Bounds from concavity in the Hubbard model on the three-leg ladder at n = 1

Spin-½ electrons move on an infinite one-dimensional lattice with sites A, B and C in each cell. Each cell's bonds, with the far end's cell offset in brackets, are of three types:
  α (legs): A–A(1), C–C(1)
  β (legs): B–B(1)
  γ (rungs): A–B, B–C
Coordination numbers are 3 for A and C, and 4 for B.

  H = −Σ_bonds t T_ij + Σ_sites (U/2) q_i²,

with T_ij = Σ_σ (c†_iσ c_jσ + h.c.) and q_i = n_i − 1. Here t = 1 and U = 3. There is n = 1 electron per site, and e is the ground-state energy per site. What do energy bounds at other values of U prove about w = ⟨∂H/∂U⟩ per site, in any ground state at U = 3?

Bounds on e and w are rounded outwards (lower ones down, upper ones up), and a tiny safety margin can shift even round values. Gaps come from the printed numbers.

Here w = (1/3)⟨q_i² on A and C⟩ + (1/6)⟨q_i² on B⟩, averaged over equivalent terms. The ground state at U = 3 is a trial state at any other U, so e(U) ≤ e(3) + (U − 3)w. A lower bound at a larger U therefore limits w from below, and one at a smaller U from above.

Lower bounds come from Anderson's argument. In a symmetry-averaged state equivalent terms have equal means, so one cell of H has the same mean as any cluster operator h with the same total coefficient for each type of term. That mean is at least the lowest level of h over all particle numbers. The equivalent sites are A ~ C. The coefficients are optimized on the sites A0 B0 A1 B1, and then on A0 B0 A1 B1 C1 A2 B2, there with T_ij and S_i·S_j allowed on further pairs (S_i the spin at i), in 1 s a point. Sites are named by position, so B1 is site B of cell 1. Upper bounds are from matrix-product states of bond dimension up to 56. The gap between the two is given relative to the energy that the upper bound gains over uncorrelated sites, filled at random so as to minimize just the on-site terms. These have energy 0.

At U = 3, with sites numbered from 1 as listed, the coefficients on four sites round to
  h = −2 T_13 − T_24 − 2(T_12 + T_34)/2 + 3(q_1² + q_3²)/2 + 1.5(q_2² + q_4²)/2.
With 0, 1, 2, … electrons the lowest levels are about 4.50, 0.55, −2.64, −3.59, −4.229, −3.59, −2.64, 0.55, 4.50. The proved minimum gives e ≥ −4.2287/3 ≥ −1.410.

At U = 6, the coefficients on four sites round to
  h = −2 T_13 − T_24 − 2(T_12 + T_34)/2 + 6(q_1² + q_3²)/2 + 3(q_2² + q_4²)/2.
The levels are about 9.00, 3.65, −0.30, −1.96, −3.155, −1.96, −0.30, 3.65, 9.00. The proved minimum gives e ≥ −3.1549/3 ≥ −1.052.

The table's other lower bounds, including all those on 7 sites, come from separate certificates that are not shown. Unless stated otherwise, what follows uses the better lower bound in each row.
U | lower bound, 4 sites | lower bound, 7 sites | upper bound | gap
0 | −2.001 | −1.759 | – | –
0.75 | −1.824 | −1.579 | – | –
1.5 | −1.668 | −1.415 | −1.100 | 29%
2.25 | −1.531 | −1.265 | – | –
3 | −1.410 | −1.131 | −0.862 | 31%
4.5 | −1.210 | −0.907 | – | –
6 | −1.052 | −0.736 | −0.565 | 30%
9 | −0.823 | −0.515 | – | –
12 | −0.668 | −0.389 | – | –

The chords from U = 3 are:
  to 0: w ≤ (−0.862 + 1.759)/3 ≤ 0.299
  to 0.75: w ≤ (−0.862 + 1.579)/2.25 ≤ 0.319
  to 1.5: w ≤ (−0.862 + 1.415)/1.5 ≤ 0.369
  to 2.25: w ≤ (−0.862 + 1.265)/0.75 ≤ 0.538
  to 4.5: w ≥ (−0.907 + 0.862)/1.5 ≥ −0.030
  to 6: w ≥ (−0.736 + 0.862)/3 ≥ 0.042
  to 9: w ≥ (−0.515 + 0.862)/6 ≥ 0.057
  to 12: w ≥ (−0.389 + 0.862)/9 ≥ 0.052
So 0.057 ≤ w ≤ 0.299, from U = 9 and 0. The trial state has 0.136 (uncertified). With four sites the range is 0.021 to 0.380. The short chord to 4.5 is not the best, and over so small a step the gap 0.269 amounts to 0.18 in w.

At U = 1.5 the best chords go to 6 and 0: w ≥ (−0.736 + 1.100)/4.5 ≥ 0.080 and w ≤ (−1.100 + 1.759)/1.5 ≤ 0.440, against 0.182 in the trial state.
At U = 6 the best chords go to 12 and 2.25: w ≥ (−0.389 + 0.565)/6 ≥ 0.029 and w ≤ (−0.565 + 1.265)/3.75 ≤ 0.187, against 0.069 in the trial state.
These two ranges overlap, so they do not prove that w changes at all. Concavity also fills in the table: e(3.75) is at least the average of −1.131 and −0.907, so at least −1.019, and at most −0.862 + 0.75 × (0.299) ≤ −0.637.